A wire network of five cells at flux 1/10 per square

1 2 · · ·
· 3 3 3 4
3 3 3 5 ·
3 · 3 · ·

Equal digits mark the unit squares of one cell, and thin wires follow the cells' outlines. With f = 1/10 flux quanta per square, bound the lowest eigenvalue λ of (−i d/ds − a)², where a is the vector potential along a wire and junctions are Kirchhoff. In a superconductor, λ sets the Little–Parks shift of Tc.

Bounds are rounded outwards (lower ones down, upper ones up). Percentages come from the printed bounds.

From the picture's lower left corner, the junctions are at A(1, 4), B(1, 3), C(2, 3), D(4, 3), E(4, 2), F(3, 1). A ring of length P whose flux is δ from an integer costs at least (2πδ/P)². Share out each wire's kinetic energy among rings:

cells enclosed | wires | P | flux | level | share | share×level ≥
1 | AB AB′ | 4 | 1/10 | π²/400 | 1/4 | 0.00616
2 | AB AC BC | 4 | 1/10 | π²/400 | 1/4 | 0.00616
3 | BC BF CD DE EF′ | 16 | 4/5 | π²/1600 | 3/4 | 0.00462
4 | DE DE′ | 4 | 1/10 | π²/400 | 1/4 | 0.00616
5 | EF EF′ | 4 | 1/10 | π²/400 | 1/4 | 0.00616
1, 2, 3, 4, 5 | AB′ AC BF CD DE′ EF | 22 | 6/5 | π²/3025 | 1/4 | 0.00081

No wire's shares may exceed 1 in all, and each wire collects share×level from every ring through it. The phase θ is for later.

wire | cells beside it | ℓ | θ = 2πf∫x dy | share used | cost per probability
AB | 1, 2 | 1 | −π/5 | 1/2 | 0.00616 + 0.00616 = 0.01232
AB′ | 1 | 3 | 0 | 1/2 | 0.00616 + 0.00081 = 0.00697
AC | 2 | 2 | −2π/5 | 1/2 | 0.00616 + 0.00081 = 0.00697
BC | 2, 3 | 1 | 0 | 1 | 0.00616 + 0.00462 = 0.01078
BF | 3 | 10 | π/5 | 1 | 0.00462 + 0.00081 = 0.00543
CD | 3 | 2 | 0 | 1 | 0.00462 + 0.00081 = 0.00543
DE | 3, 4 | 1 | −4π/5 | 1 | 0.00462 + 0.00616 = 0.01078
DE′ | 4 | 3 | −π | 1/2 | 0.00616 + 0.00081 = 0.00697
EF | 5 | 2 | −4π/5 | 1/2 | 0.00616 + 0.00081 = 0.00697
EF′ | 3, 5 | 2 | −3π/5 | 1 | 0.00462 + 0.00616 = 0.01078

The cheapest wire bounds the whole, so λ ≥ 0.00543, set by BF and CD. From above, London's trial state has constant modulus. If its phase winds (0, 0, 1, 0, 0) times around the cells, its loop currents 2πj obey Kirchhoff's equations, with lengths as resistances and winding − flux as the source:

4j₁ − j₂ = −1/10
−j₁ + 4j₂ − j₃ = −1/10
−j₂ + 16j₃ − j₄ − 2j₅ = 1 − 4/5
−j₃ + 4j₄ = −1/10
−2j₃ + 4j₅ = −1/10

Thus j ≈ (−0.032911, −0.031646, 0.006329, −0.023418, −0.021835), and Σj×(right side) ≈ 0.012247. Times 4π², over the total length 27, this gives λ ≤ 0.01791. The windings (0, 0, 0, 0, 0) give the next-lowest value, 0.1004.

Solving on each wire gives an exact count. The levels below k² number Σ⌊kℓ/π⌋ plus the negative pivots of the Hermitian matrix with diagonal Σ cot kℓ and off-diagonals −Σexp(iθ)/sin kℓ.

Here every kℓ is below π, so only the pivots count.

k | pivots, A to F | count
0.1289 | 14.0, 10.9, 5.10, 10.9, 8.54, 0.0040 | 0
0.129 | 14.0, 10.9, 5.10, 10.9, 8.53, −0.0012 | 1

The count gives 0.016615 ≤ λ ≤ 0.016641. The rings reach 33% of that upper bound, and London's exceeds it by 7.6%.

The three methods at this and other fields:

flux f | rings' bound, best shares | λ | London's bound | windings
1/20 | 0.0133 | 0.0228 to 0.0229 | 0.0251 | (0, 0, 0, 0, 0)
1/10 | 0.00558 | 0.016615 to 0.016641 | 0.0180 | (0, 0, 1, 0, 0)
1/5 | 0.0223 | 0.0495 to 0.0496 | 0.0717 | (0, 0, 2, 0, 0)
3/10 | 0.0235 | 0.0664 to 0.0665 | 0.162 | (0, 0, 3, 0, 0)
2/5 | 0.0241 | 0.0709 to 0.0710 | 0.287 | (0, 0, 4, 0, 0)
1/2 | 0.0376 | 0.0718 to 0.0719 | 0.330 | (0, 1, 4, 1, 0)